The Neumann gap of a polyomino of 25 squares

· A B · C · ·
· D E F G · ·
· H I J K L ·
M N O P Q R S
T U V · W · X
· · · · Y · ·

With ∂ψ/∂n = 0 on the boundary of these 25 unit squares, the continuum −∇² has λ₁ = 0. Bound λ₂. How good are the upper bounds from its area and moments?

Bounds are rounded outwards (lower ones down, upper ones up). Widths and ratios come from the printed bounds.

Let m be the mean of ψ on a square. Over adjacent pairs, Σ(m − m′)² ≤ ∫|∇ψ|², and the variance within the squares is at most ∫|∇ψ|²/π². Adding the variances between and within them gives 1/λ₂ ≤ 1/a + 1/π², where a is the gap of the squares' graph Laplacian.

Dropping AD, DH, EI, GK, NO, OP, PQ, QR, TU and UV leaves a tree. Join every pair of squares by its path. By Cauchy–Schwarz, 25/a is at most the largest total length of the paths through one link.

link | smaller side | sizes | each side's summed distances to it | total length
IJ | HIMNOTUV | 8, 17 | 16, 43 | 8×17 + 17×16 + 8×43 = 752
JK | KLQRSWXY | 8, 17 | 16, 43 | 8×17 + 17×16 + 8×43 = 752
FJ | ABCDEFG | 7, 18 | 11, 49 | 7×18 + 18×11 + 7×49 = 667
HI | HMNTU | 5, 20 | 8, 63 | 5×20 + 20×8 + 5×63 = 575
HN | MNTU | 4, 21 | 4, 83 | 4×21 + 21×4 + 4×83 = 500
KL | LRSX | 4, 21 | 6, 66 | 4×21 + 21×6 + 4×66 = 474
EF | ABDE | 4, 21 | 4, 70 | 4×21 + 21×4 + 4×70 = 448
LR | RSX | 3, 22 | 3, 87 | 3×22 + 22×3 + 3×87 = 393
KQ | QWY | 3, 22 | 3, 70 | 3×22 + 22×3 + 3×70 = 342
RS | SX | 2, 23 | 1, 109 | 2×23 + 23×1 + 2×109 = 287
MN | MT | 2, 23 | 1, 105 | 2×23 + 23×1 + 2×105 = 279
BE | AB | 2, 23 | 1, 92 | 2×23 + 23×1 + 2×92 = 253
QW | WY | 2, 23 | 1, 92 | 2×23 + 23×1 + 2×92 = 253
FG | CG | 2, 23 | 1, 75 | 2×23 + 23×1 + 2×75 = 219
IO | OV | 2, 23 | 1, 73 | 2×23 + 23×1 + 2×73 = 215
SX | X | 1, 24 | 0, 132 | 24 + 132 = 156
MT | T | 1, 24 | 0, 128 | 24 + 128 = 152
AB | A | 1, 24 | 0, 115 | 24 + 115 = 139
WY | Y | 1, 24 | 0, 115 | 24 + 115 = 139
NU | U | 1, 24 | 0, 107 | 24 + 107 = 131
CG | C | 1, 24 | 0, 98 | 24 + 98 = 122
OV | V | 1, 24 | 0, 96 | 24 + 96 = 120
DE | D | 1, 24 | 0, 94 | 24 + 94 = 118
JP | P | 1, 24 | 0, 66 | 24 + 66 = 90

So a ≥ 25/752 and λ₂ ≥ 0.0331. The full Laplacian has the diagonal (2, 2, 1, 3, 4, 3, 3, 3, 4, 4, 4, 2, 2, 4, 4, 3, 4, 3, 2, 2, 3, 2, 2, 1, 1). With 0.152 taken off it, the pivots are 1.85, 1.31, 0.848, 2.08, 2.12, 2.38, 1.25, 2.09, 2.31, 2.44, 2.11, 1.37, 1.85, 2.43, 2.16, 0.880, −0.522, 11.7, 1.76, 1.30, 2.04, 1.92, 1.47, 0.060, 0.0045. Only Q's is negative, so a > 0.152 and λ₂ ≥ 0.149. From above, try a bilinear ψ with these corner values:

  ·  −9  −8  −8   3   3   ·   ·
  ·  −9  −8  −5   2   4   ·   ·
  · −10  −8  −3   2   8  12   ·
−15 −12  −9  −3   4  11  16  21
−15 −14 −11  −6   8  13  20  22
−15 −14 −12 −10  15  14  23  23
  ·   ·   ·   ·  16  16   ·   ·

Summed from A to Y, ∫|∇ψ|² = (6 + 36 + 10 + 16 + 106 + 226 + 136 + 52 + 184 + 226 + 292 + 196 + 34 + 78 + 220 + 712 + 274 + 274 + 120 + 6 + 40 + 120 + 156 + 34 + 16)/6 = 595, ∫ψ² = (2604 + 1908 + 328 + 2764 + 1348 + 148 + 640 + 3448 + 1282 + 112 + 1552 + 5068 + 7072 + 4800 + 2002 + 364 + 3052 + 8236 + 14100 + 7572 + 5872 + 3480 + 5694 + 17440 + 8380)/36 = 18211/6 and ∫ψ = 5/2. Without its mean, ψ gives λ₂ ≤ 0.197. On triangles of diameter h, Crouzeix–Raviart elements with Liu's correction, and conforming linear ones, give these lower and upper bounds:

h | edges | lower | upper | width/upper | time
1 | 166 | 0.162 | 0.198 | 18% | 8 ms
1/2 | 632 | 0.171 | 0.186 | 8.1% | 20 ms
1/4 | 2464 | 0.1757 | 0.1812 | 3.0% | 30 ms
1/8 | 9728 | 0.1773 | 0.1795 | 1.2% | 0.3 s (also bounding λ₃ to λ₆)

From the picture's lower left corner, the centroid is (33/10, 31/10), the variances of x and y are 913/300 and 601/300, and their covariance is −7/25. So 4x − y, less its mean, gives λ₂ ≤ 0.322, which is 1.8 times the table's 0.1795. The disc of equal area (Szegő–Weinberger) gives 1.8412²π/25 ≤ 0.427, or 2.4 times.